Four bosons in a triple well, in one dimension

Four bosons (ħ = m = 1) move in the continuum on the whole line, in the potential v(x) = −5 exp(−(x + 2)²) − 5 exp(−x²) − 6 exp(−(x − 2)²). They have the softened dipolar repulsion w(r) = 1/(r² + 0.5625)^(3/2). E is the lowest level, and E′ the second level.

Bounds, including those on v, orbital energies and Onsager's cost, are rounded outwards (lower ones down, upper ones up). Gaps come from the printed numbers.

Cutting the line at ±6 with Neumann conditions can only lower E, and v ≥ −0.001 outside. With one, two, three or four particles out there, their repulsion dropped and the rest bounded as below, the energy is at least −12.725 − 0.001 = −12.726, −9.005 − 2 × 0.001 = −9.007, −4.818 − 3 × 0.001 = −4.821 or −4 × 0.001 = −0.004. So a lower bound for |x| < 6 holds on the whole line, up to −12.726.

Inside the cuts, orbitals 1 to 3 have energies of at least −4.818, −4.242, −3.749. Dropping w gives E ≥ −4 × 4.818 = −19.272.

Onsager: w is positive definite, so the four particles with countercharges 0.6, 1 and 1.1 at −2, 0 and 2 have energy ≥ 0, self-terms included. In place of their repulsion, v gains 0.6w(|x + 2|) + w(|x|) + 1.1w(|x − 2|), at a cost of ½(4 + 0.6² + 1² + 1.1²)w(0) + 1.7w(2) + 0.66w(4) ≤ 7.971. The new levels inside the cuts give E ≥ −4 × 2.971 − 7.971 = −19.855, worse than dropping w.

A preliminary trial state gives E ≤ −15.9. Bazley's inequality w ≥ P[P(w + c)⁻¹P]⁻¹P − c holds for any projection P and shift c > 0. If P keeps the orbital products with energy under the cutoff −15.9 + 6c, all others stay at or above −15.9, and a finite matrix gives the bound. Projected singly, the pairs in the orbitals (1,1,1,1), even or odd under exchange, would trade means for harmonic means:
pair | number | ⟨w⟩ | 1/⟨1/(w + 0.15)⟩ − 0.15
(1,1) even | 6 | 1.179 | 0.588
First order is about −19.272 + 6 × 1.179 ≈ −12.198. The cutoff −15 keeps 24 states and gives −16.323. The best trial state's main configurations in the first eight orbitals have these uncertified weights.
orbitals | energy | in that matrix's lowest state | in the best trial state
(1,1,1,2) | −3 × 4.818 − 4.242 = −18.696 | 0.3459 | 0.3103
(1,1,2,2) | −2 × 4.818 − 2 × 4.242 = −18.120 | 0.2626 | 0.2675
(1,1,1,3) | −3 × 4.818 − 3.749 = −18.203 | 0.1689 | 0.1634
(1,1,2,3) | −2 × 4.818 − 4.242 − 3.749 = −17.627 | 0.1031 | 0.1048
(1,1,3,3) | −2 × 4.818 − 2 × 3.749 = −17.134 | 0.0252 | 0.0357
(1,2,2,2) | −4.818 − 3 × 4.242 = −17.544 | 0.0309 | 0.0285
(1,1,1,1) | −4 × 4.818 = −19.272 | 0.0331 | 0.0245
all others | – | 0.0303 | 0.0653

Rayleigh–Ritz with walls at ±6 gives upper bounds, and gaps are relative to w's effect, 3.34.
c | cutoff | Neumann states | lower | upper | gap | time
0.15 | −15 | 24 | −16.33 | −15.83 | 15% | 70 ms
0.5 | −12.9 | 67 | −16.06 | −15.89 | 5.1% | 80 ms
1 | −9.9 | 195 | −15.969 | −15.920 | 1.5% | 0.13 s
2 | −3.9 | 940 | −15.9373 | −15.9289 | 0.25% | 0.79 s
With fewer states, Neumann cuts at ±3 give −16.340 inside and −15.196 outside, and walls there give −15.568. Neumann cuts at ±4 give −15.950 inside and −12.834 outside, and walls there give −15.923. Altogether −15.9373 ≤ E ≤ −15.9289.

The same method encloses the other states.
state | bound without w (inside the cuts) | main orbitals and weight | lower | upper | minus E
second level | −18.696 | (1,2,2,2), 24% | −15.2018 | −15.1926 | [0.7271, 0.7447]
third level | −18.203 | (1,1,1,2), 16% | −14.723 | −14.709 | [1.2059, 1.2283]

Other repulsions give:
w | E | E′ − E
0.1/(r² + 0.5625)^(3/2) | [−18.62750, −18.62665] | [0.43845, 0.44011]
0.25/(r² + 0.5625)^(3/2) | [−17.9124, −17.9096] | [0.3904, 0.3960]
0.5/(r² + 0.5625)^(3/2) | [−17.113, −17.101] | [0.517, 0.545]
1.5/(r² + 0.5625)^(3/2) | [−14.956, −14.935] | [0.713, 0.790]